The saturation field of the Hubbard model on the Cairo pentagonal lattice

Spin-½ electrons move on an infinite two-dimensional lattice with sites A, B, C, D, E and F in each cell. Each cell's bonds, with the far end's cell offset in brackets, are of two types:
  α: A–C, A–E, B–D, B–E, B–F(1,0), D–A(1,0), B–C(0,1), F–A(0,1)
  β: C–D, E–F
Coordination numbers are 4 for A and B, and 3 for C, D, E and F.

  H = −Σ_bonds t T_ij + Σ_sites U d_i,

with T_ij = Σ_σ (c†_iσ c_jσ + h.c.), n_i = n_i↑ + n_i↓ and d_i = n_i↑ n_i↓. Here t = 1 and U = 4. There is n = 1 electron per site. A field adds −ω times the total Sᶻ. What is the least ω = ω_c at which the state with all spins up is a ground state?

Bounds are rounded outwards (lower ones down, upper ones up), and Lanczos's values of Δ up; a tiny safety margin can shift even round values. Percentages come from the printed bounds.

A lower bound on ω_c. The polarized state cannot hop, and is an eigenstate of H with energy 0 per site. If one flipped spin changes H by Δ, a dilute gas of them wins for ω < −Δ. Apply 2 S⁻_B + S⁻_C − S⁻_D − S⁻_E + S⁻_F, summed over the cells R with phase exp(ik·R) at k = (π, π). Lanczos's recursion from this state has the diagonal elements 0, 4, 4, 4, ≈3.9983 and squared couplings 12, 53/6, 2723/318, ≈10.184. Numbers marked ≈ are rounded from exact fractions, which the later steps use. Two vectors give Δ = 2 − √(4 + 12) ≤ −2.0000, and further ones −2.3940, −2.5013 and −2.5448.
A larger basis has every configuration, up to translation, that H reaches in a few steps from a flip within one site. With 146 of them, the lowest Δ is about −2.527 at k = (0, 0), −2.519 at (0, π/2), −2.432 at (0, π), −2.528 at (π/3, π/3), −2.529 at (2π/3, 2π/3), −2.485 at (π, π/2) and −2.529 at (π, π). At k = (π, π) the proved bounds are:
steps | configurations | ω_c is at least
1 | 26 | 1.9999
2 | 74 | 2.4324
3 | 146 | 2.5291
4 | 238 | 2.5560
6 | 506 | 2.5684
8 | 862 | 2.5696
The flip can also fall apart. A hole at k = (π, π) changes H by at most −2.5615, and a distant down electron at k = (0, 0) by at most 0.6278, so ω_c ≥ 1.9337, which is no better.

An upper bound. Spread the terms of one cell of H − ωSᶻ − μ Σ n_i over equivalent places in a cluster operator h, or in several (I, II, …). The whole is then a positive sum of symmetric copies of these, so if all spins up is lowest in each, it is an exact ground state. The table has the least ω for which this was proved, with each type of term's total shared equally and with the shares optimized. In equal sharing, each of several clusters counts once for every symmetric copy that it has per cell. The equivalent sites are A ~ B and C ~ D ~ E ~ F. Sites are named by position, so B10 is site B of cell (1,0).
row | sites | bonds | equal weights | optimized | excess over 2.5696 | seconds
(a) | C00 D00; A00 C00 | 1β; 1α | 5.212 | 5.024 | 96% | <0.1
(b) | A00 C00 D00 | 1α 1β | 6.408 | 4.526 | 76% | <0.1
(c) | A00 C00 D00 E00 | 2α 1β | 4.958 | 4.265 | 66% | 0.1
(d) | A00 B00 E00 F00 | 2α 1β | 5.885 | 4.142 | 61% | 0.1
(e) | A00 B00 C00 D00 E00 | 4α 1β | 3.681 | 3.557 | 38% | 0.2
(f) | A00 B00 C00 D00 A10 | 3α 1β | 4.518 | 4.025 | 57% | 0.3
(g) | A00 B00 C00 D00 E00 F00 | 4α 2β | 4.634 | 3.473 | 35% | 0.9
(h) | B00 A01 B01 C01 D01 A11 | 4α 1β | 3.914 | 3.914 | 52% | 0.5
(i) | A00 B00 C00 D00 E00 F00 C01 | 5α 2β | 4.509 | 3.398 | 32% | 4
(j) | A00 B00 D00 E00 F00 C01 F10 | 5α 1β | 5.555 | 3.777 | 47% | 3

Row (a), with sites numbered from 1 as listed, has bonds β 12 in I and α 12 in II. At ω = 5.03 and μ = 2.272, take
  h on I = −2 T_12 + 2.858(d_1 + d_2)/2 − 1.974(n_1 + n_2)/2 − 6.706(Sᶻ_1 + Sᶻ_2)/2.
  h on II = −8 T_12 + 8 d_1 + 13.142 d_2 − 4.544 n_1 − 7.114 n_2 − 10.06 Sᶻ_1 − 13.414 Sᶻ_2.
All spins up has −5.327 and −23.395. With Sᶻ lower by ½, 1, 3/2, … the lowest levels exceed that by about 0.12, 0.004, 3.47, 6.71 on I; 2.33, 0.01, 14.33, 23.47 on II. So ω_c ≤ 5.03. The table's 5.024 has a separate certificate, not shown, with less rounded coefficients.

Row (b) has bonds α 12, β 23. At ω = 4.53 and μ = 2, take
  h = −8 T_12 − 2 T_23 + 8 d_1 + 17.35 d_2 − 1.35 d_3 − 4 n_1 − 8.675 n_2 + 0.675 n_3 − 9.06 Sᶻ_1 − 15.882 Sᶻ_2 − 2.238 Sᶻ_3.
All spins up has −25.59. The levels exceed that by about 0.005, 0.009, 0.93, 2.78, 18.96, 27.18. So ω_c ≤ 4.53. The table's 4.526 has a separate certificate.

Row (e) has bonds α 13 15 24 25, β 34. At ω = 3.56 and μ = 1.588, take
  h = −3.673(T_13 + T_24)/2 − 4.327(T_15 + T_25)/2 − 2 T_34 + 8(d_1 + d_2)/2 + 8.66(d_3 + d_4)/2 + 7.34 d_5 − 3.176(n_1 + n_2)/2 − 3.14(n_3 + n_4)/2 − 3.212 n_5 − 7.12(Sᶻ_1 + Sᶻ_2)/2 − 8.881(Sᶻ_3 + Sᶻ_4)/2 − 5.359 Sᶻ_5.
All spins up has −20.208. The levels exceed that by about 0.58, 0.004, 0.007, 1.02, 3.47, 5.07, 8.56, 12.64, 17.73, 21.36. So ω_c ≤ 3.56. The table's 3.557 has a separate certificate.

Row (g) has bonds α 13 15 24 25, β 34 56. At ω = 3.48 and μ = 1.819, take
  h = −3.328(T_13 + T_24)/2 − 4.672(T_15 + T_25)/2 − 1.524 T_34 − 0.476 T_56 + 8(d_1 + d_2)/2 + 6.521(d_3 + d_4)/2 + 9.592 d_5 − 0.113 d_6 − 3.638(n_1 + n_2)/2 − 2.501(n_3 + n_4)/2 − 4.78 n_5 + 0.005 n_6 − 6.96(Sᶻ_1 + Sᶻ_2)/2 − 7.328(Sᶻ_3 + Sᶻ_4)/2 − 6.252 Sᶻ_5 − 0.34 Sᶻ_6.
All spins up has −21.354. The levels exceed that by about 0.004, 0.007, 0.01, 0.12, 0.56, 1.27, 3.45, 5.15, 8.38, 11.57, 17.63, 20.88. So ω_c ≤ 3.48. The table's 3.473 has a separate certificate.

Row (i) is best, and equal weights reach only 3.681. Result: 2.5696 ≤ ω_c ≤ 3.398. So no larger complex can lie more than 0.8284 per flip below the best of the trial states. The upper bound comes from row (i), by a separate certificate that is not shown.